Bounding an observable with 2-RDM conditions: one C=C bond and one lone pair of the anion CN1[C-]=C1

The anion C₃H₄N⁻ (SMILES CN1[C-]=C1, with its heavy atoms numbered from the left). Bond lengths in Å: C3–C4 1.31. We keep 6 electrons in 5 localized RHF/6-31G* orbitals, and freeze the other 24. Filled in the mean field: 1 = σ(C3–C4), 2 = sp(C3), 3 = π(C3–C4). Empty: 4 = π*(C3–C4), 5 = σ*(C3–C4).

H = Σ h_pq E_pq + ½ Σ (pq|rs)(E_pq E_rs − δ_qr E_ps), where E_pq = a_p†a_q + b_p†b_q, and a and b annihilate up and down electrons. Our bounds are for this finite model, defined by these rounded integrals, with h_pq = h_qp, (pq|rs) = (qp|rs) = (rs|pq) and all others zero. Repulsion integrals under 2 were replaced by their mean field. All energies are in millihartree.
h11 = −3107, h22 = −2351, h33 = −2262, h44 = −2119, h55 = −1898, h12 = −84, h13 = −6, h14 = 4, h15 = −139, h23 = −1, h25 = −109, h34 = −182, h35 = −2, h45 = 4
(11|11) = 749, (11|22) = 413, (11|33) = 515, (11|44) = 509, (11|55) = 667, (22|22) = 630, (22|33) = 361, (22|44) = 461, (22|55) = 459, (33|33) = 464, (33|44) = 459, (33|55) = 493, (44|44) = 510, (44|55) = 521, (55|55) = 654
(12|12) = 14, (13|13) = 65, (14|14) = 23, (15|15) = 142, (23|23) = 24, (24|24) = 62, (25|25) = 40, (34|34) = 128, (35|35) = 27, (45|45) = 38
(11|12) = −11, (11|13) = 2, (11|14) = −2, (11|15) = −7, (11|25) = 61, (11|34) = −2, (11|35) = 2, (22|12) = 13, (22|13) = 2, (22|15) = 95, (22|25) = −44, (22|34) = 125, (22|45) = −2, (33|12) = −6, (33|15) = −22, (33|25) = 35, (33|34) = −26, (44|12) = 2, (44|15) = 25, (44|25) = 18, (44|34) = 32, (44|45) = −2, (55|12) = −8, (55|14) = −2, (55|15) = 10, (55|25) = 40, (55|34) = 11
(12|15) = 26, (12|25) = 8, (12|34) = 21, (13|14) = 2, (13|15) = 2, (13|23) = 13, (13|24) = 30, (13|34) = 2, (13|35) = −7, (13|45) = 44, (14|23) = 14, (14|24) = 15, (14|35) = 24, (14|45) = 6, (15|25) = −16, (15|34) = 101, (23|24) = 36, (23|35) = 11, (23|45) = 10, (24|35) = 8, (24|45) = 22, (25|34) = −20

We want two-sided bounds on A = d4, the probability that π*(C3–C4) is doubly occupied, in the lowest singlet. Which conditions matter for it? The variational 2-RDM (two-electron reduced density matrix) lower bound, or bootstrap, is a semidefinite program. Its unknowns are the one- and two-body moments (expectation values), and it minimizes ⟨H⟩ under conditions that the true state meets. The moments that it finds, the minimizer, need not be those of any state. They can be taken real, and averaged over spin rotations. We start with the sum rules ⟨N⟩ = 6, ⟨E_pq N⟩ = 6⟨E_pq⟩ and ⟨S²⟩ = 0, and with ⟨O†O⟩ ≥ 0 for every O that removes two electrons (the P condition), adds two (Q) or moves one (G). To bound A, we minimize ⟨A⟩ or ⟨−A⟩ instead, with the ceiling ⟨H⟩ ≤ −8697.33, which is just above the energy of CI in the configurations 22200, 22020, 12111, 20220, 02202, 21111, 22110, 20202, 02022, 22002, 11202 and 02220. We build several such CI states with the help of the exact eigenvector, and pick one with a small error. At each step we try further conditions, going on to larger ones, up to a limit, if none gains much. We shortlist them by their results, and from that list keep the cheapest that narrows the range at least three quarters as much as the best. Tables also give the gain in the energy bound.

For orbital 1, say, α1 = a1†a1, β1 = b1†b1, α1′ = 1 − α1, n1 = E11, m1 = 2 − n1, S1 is its spin, and z1, s1 and d1 project on zero, single and double occupation. A configuration lists the number of electrons in each orbital. We compare with a trial state, here the lowest singlet eigenvector, at −8697.869. Its main configurations, with their weights rounded down, are 22200 95.9%, 22020 2.3%, 12111 0.78%, 20220 0.34%, 02202 0.27%, 21111 0.10%. Numbers are computed in floating point unless they are called proved. Proved bounds are rounded outwards. Unproved energies and gains can be off by 1 in their last digit, as we round them so that they add up. Working uses the printed numbers, an expectation value given without working uses the unrounded moments, and a 0 may be a small number rounded.

The trial state has ⟨A⟩ = 0.0272. Adding λA to H, made Hermitian, would change its energy by λ⟨A⟩ − ½χλ² to second order, with χ = 0.0682 per hartree. So actual states with a small extra energy g can shift ⟨A⟩ by about √(2χg). P, Q and G bound the energy by −8699.674, which is g = 2.344 below the ceiling, and that suggests a range of ±0.0179. Diagonalizing H + λA for all λ shows that actual singlet states within that g shift it by −0.0150 and +0.0208 at most.

Step 1. The range is 0.0133 to 0.0527, a width of 0.0394. We always look at the end that is further from the trial state's value. Here that is the upper end, the minimizer of ⟨−A⟩. We show a few of the moments, rounded, in units of 10⁻⁵. We mostly pick ones that differ a lot from the trial state's, or that A or a test below depends on.
moment | meaning | trial state | minimizer
d4 | π*(C3–C4) doubly occupied | 2725 | 5268
m3 | holes in π(C3–C4) | 5719 | 9920
n4 | electrons in π*(C3–C4) | 6416 | 11020
m1n5 | holes in σ(C3–C4) times electrons in σ*(C3–C4) | 2019 | 2588
m2n4 | holes in sp(C3) times electrons in π*(C3–C4) | 1537 | 2392
m3n4 | holes in π(C3–C4) times electrons in π*(C3–C4) | 10401 | 19368
E43² | a pair from π(C3–C4) to π*(C3–C4) | −30056 | −40910
Against the trial state, the minimizer changes the terms of H that move no electrons by +18.24. Among the others, it saves most on moving a pair from π(C3–C4) to π*(C3–C4) (−13.89).

To find the numbered tests, we scan thousands of simple inequalities at the minimizer, and pick a few that it breaks, favouring short ones with a large estimated gain.

(1) An odd number of electrons in sp(C3) and π*(C3–C4) leaves a net spin. With Y = m2 + 2 m3 − n4 − 1 and T = S2 + S4, Y + 2Tz is odd, so its square is at least 1, and averaging over rotations gives 3Y² + 4T² ≥ 3.
⟨Y²⟩ = ⟨1 − m2 + 3 n4 + 2 z2 + 8 z3 + 2 d4 + 4 m2m3 − 2 m2n4 − 4 m3n4⟩ = 100000 − 1341 + 3(11020) + 2(611) + 8(4630) + 2(5268) + 4(180) − 2(2392) − 4(19368) = 98981
⟨T²⟩ = ⟨¾ s2 + ¾ s4 + 2 S2·S4⟩ = ¾(118) + ¾(484) + 2(−39) = 373.5
⟨3Y² + 4T² − 3⟩ = 3(98981) + 4(373.5) − 300000 = −1563, which is impossible. The trial state gives 1215.

(2) X = n5 − m1, the electrons in σ(C3–C4) and σ*(C3–C4) less 2, takes integer values, so X² ≥ X.
⟨X⟩ = ⟨n5 − m1⟩ = 1801 − 1560 = 241
⟨X²⟩ = ⟨m1 + n5 + 2 z1 + 2 d5 − 2 m1n5⟩ = 1560 + 1801 + 2(432) + 2(545) − 2(2588) = 139
⟨½X(X − 1)⟩ = ½(139) − ½(241) = −51, which is impossible. The trial state gives 85.

(3) W = S3·S4 − 3 S1·S4 vanishes unless π*(C3–C4) has an unpaired electron. If only orbital 3 has one too, W ≥ −¾, and if only 1 has, W ≥ −¾. If both have, W is −½ in the quartet and ½ ± ½√13 in the doublets. So, rounding down, W ≥ −(11/8) s4.
⟨(11/8) s4 + S3·S4 − 3 S1·S4⟩ = (11/8)(484) + (−322) − 3(313) = −595.5, which is impossible. The trial state gives 178.

Erdahl's T1 condition is ⟨O†O + OO†⟩ ≥ 0 for any sum O of products of three annihilators. The three-body terms cancel. T2 is like T1, but for products of a creator followed by two annihilators. T2′ extends T2 by letting each of its two squares add its own single annihilators, on any of the same orbitals, to O. Three sets in braces give the orbitals for each of O's three factors. Doublet or quartet limits O to that spin. We can ask that a few orbitals have a positive reduced density matrix, with only the electron numbers and spins that the other orbitals can complete. Its higher moments are new unknowns, shared with any other condition on those orbitals. The Brillouin conditions are ⟨[H, E_pq]⟩ = 0, which holds in any eigenstate.
A condition's cost is its number of Lagrange multipliers: one for an equation or inequality, and r(r + 1)/2 for each spin block with r rows, which makes 1000 for P, Q and G.
To search for good orbitals for a type of condition, we estimate the gains of many choices for the end that we look at, solve with up to three of the most promising, and list the best for that end. Other candidates may just take the orbitals of a numbered test. In all we solve with 14 conditions, and list 10.
condition | cost | energy gain | least ⟨A⟩ | greatest ⟨A⟩ | width
(2) alone | 1 | 0.048 | 0.0134 | 0.0524 | 0.0390
Brillouin conditions | 10 | 0.000 | 0.0133 | 0.0527 | 0.0394
density matrix of {1,5} | 15 | 0.048 | 0.0134 | 0.0524 | 0.0390
(1) for every choice of orbitals | 30 | 0.000 | 0.0133 | 0.0523 | 0.0390
T2 on {3,4}†{5}{1,2} | 46 | 0.104 | 0.0134 | 0.0512 | 0.0378
T1 on {5}{1,2,4}{1,2,4} | 51 | 0.186 | 0.0137 | 0.0501 | 0.0364
(3) for every choice of orbitals | 60 | 0.012 | 0.0133 | 0.0518 | 0.0385
density matrix of {2,3,4} | 91 | 0.078 | 0.0136 | 0.0522 | 0.0386
quartet T2 on {2,3,4}†{1,4,5}{3,4,5} | 171 | 0.444 | 0.0141 | 0.0481 | 0.0340
T2′ on {3,4}†{5}{1,2} | 181 | 0.105 | 0.0134 | 0.0511 | 0.0377
The Brillouin conditions close 0% of the energy gap, and 0% of the range. We keep quartet T2 on {2,3,4}†{1,4,5}{3,4,5}.

Step 2. We look at the upper end, the minimizer of ⟨−A⟩.
moment | meaning | trial state | minimizer
d4 | π*(C3–C4) doubly occupied | 2725 | 4807
d5 | σ*(C3–C4) doubly occupied | 363 | 516
n4 | electrons in π*(C3–C4) | 6416 | 10429
z1 | σ(C3–C4) empty | 306 | 384
E43² | a pair from π(C3–C4) to π*(C3–C4) | −30056 | −39875

(4) The spin of σ(C3–C4) can't pair fully with π(C3–C4) and σ*(C3–C4) at once. They have spin j ≤ 1, and its product with a spin ½ is at least −(j + 1)/2. So S1·(S3 + S5) ≥ −s1.
⟨s1 + S1·S3 + S1·S5⟩ = 706 + (−322) + (−412) = −28, which is impossible. The trial state gives 32.

(5) This tests the amplitude for moving two electrons from σ(C3–C4) and π*(C3–C4) to π(C3–C4) and σ*(C3–C4) with the T2 operators u = b5†a1a5, v = b1†a1a2 and w = b4†a3a5, writing (u,v) for ⟨u†v + vu†⟩.
(u,u) = ⟨α1α5β5′ + α1′α5′β5⟩ = ⟨½ n5 − d5 + ⅔ S1·S5⟩ = ½(1747) − 516 + ⅔(−412) ≈ 83
(v,v) = ⟨α1β1′α2 + α1′β1α2′⟩ = ⟨½ m1 − z1 + ⅔ S1·S2⟩ = ½(1474) − 384 + ⅔(14) ≈ 362
(w,w) = ⟨α3β4′α5 + α3′β4α5′⟩ = ⟨½ n5 + ¼ m3n4 − ¼ m3n5 − ¼ n4n5 + ⅓ S3·S4 + ⅓ S3·S5 + ⅓ S4·S5⟩ = ½(1747) + ¼(17966) − ¼(1095) − ¼(1322) + ⅓(−496) + ⅓(167) + ⅓(−239) ≈ 4571
(u,v) = ⟨−a2†b5†b1a5⟩ = ⟨−⅙ E21n5 − ⅓ E51E25⟩ = −⅙(481) − ⅓(−656) = 138.5
(u,w) = ⟨−a3†b5†b4a1⟩ = ⟨−⅓ E31E54 − ⅙ E51E34⟩ = −⅓(−3743) − ⅙(3990) ≈ 583
(v,w) = 0
For O = 8u − 3v − w, (O,O) = 64(83) + 9(362) + 4571 − 48(138.5) − 16(583) + 6(0) = −2835, which is impossible. The trial state gives 2101.

Braces limit O to some orbitals.
We solve with 23 conditions, and list 10. From a long list like this one we also drop some at random, but never the best of all for that end.
condition | cost | energy gain | least ⟨A⟩ | greatest ⟨A⟩ | width
(4) alone | 1 | 0.003 | 0.0141 | 0.0480 | 0.0339
(5) alone | 1 | 0.000 | 0.0141 | 0.0476 | 0.0335
Brillouin conditions | 10 | 0.001 | 0.0141 | 0.0481 | 0.0340
T2′ on {4}†{5}{1,2} | 81 | 0.000 | 0.0141 | 0.0481 | 0.0340
density matrix of {1,2,5} | 91 | 0.347 | 0.0151 | 0.0457 | 0.0306
density matrix of {1,3,5} | 91 | 0.067 | 0.0143 | 0.0475 | 0.0332
T1 on {1,2,4,5} | 220 | 0.106 | 0.0144 | 0.0469 | 0.0325
density matrix of {1,2,3,5} | 475 | 0.783 | 0.0168 | 0.0421 | 0.0253
T2′ on {3,4,5}†{5}{1,2,3,4} | 673 | 0.054 | 0.0143 | 0.0473 | 0.0330
T2 on {3,4,5}†{1,5}{1,2,4} | 681 | 0.170 | 0.0149 | 0.0467 | 0.0318
We keep the density matrix of {1,2,3,5}.

Step 3. We look at the upper end, the minimizer of ⟨−A⟩. The unit is now 10⁻⁴.
moment | meaning | trial state | minimizer
d4 | π*(C3–C4) doubly occupied | 272 | 421
m3 | holes in π(C3–C4) | 572 | 831
n4 | electrons in π*(C3–C4) | 642 | 929
E42² | a pair from sp(C3) to π*(C3–C4) | −1157 | −1319
E43² | a pair from π(C3–C4) to π*(C3–C4) | −3006 | −3726

A triangle inequality says that the probabilities of an occupation pattern on three spin orbitals and of its opposite have a nonnegative sum.
We solve with 15 conditions, and list 8.
condition | cost | energy gain | least ⟨A⟩ | greatest ⟨A⟩ | width
Brillouin conditions | 10 | 0.001 | 0.0168 | 0.0421 | 0.0253
density matrix of {1,3,4} | 91 | 0.004 | 0.0168 | 0.0421 | 0.0253
all triangle inequalities | 240 | 0.000 | 0.0168 | 0.0421 | 0.0253
density matrices of {1,2,4}, {1,3,4}, {1,4,5} and {2,3,4} | 364 | 0.006 | 0.0168 | 0.0421 | 0.0253
T2 on {3,4}†{3,4}{1,2,5} | 378 | 0.036 | 0.0168 | 0.0414 | 0.0246
density matrix of {1,3,4,5} | 475 | 0.341 | 0.0181 | 0.0387 | 0.0206
T2 on {1,2,3,4}†{2,3}{4,5} | 664 | 0.017 | 0.0168 | 0.0418 | 0.0250
all of T1 | 875 | 0.138 | 0.0172 | 0.0405 | 0.0233
We keep the density matrix of {1,3,4,5}.

For comparison, we add whole conditions to P, Q and G in place of ours.
condition | cost | energy gap | width | width with the Brillouin conditions too
all of T1 | 875 | 0.627 | 0.0260 | 0.0260
all of T2′ | 10455 | 0.031 | 0.0177 | 0.0176

For the conditions that we kept, the Lagrange multipliers write A and −A as constants plus terms with nonnegative expectation values (sum-of-squares certificates, too long to print). Rounding them and the trial state, checking in exact arithmetic and rounding the result outwards proves 0.0180 ≤ ⟨A⟩ ≤ 0.0387.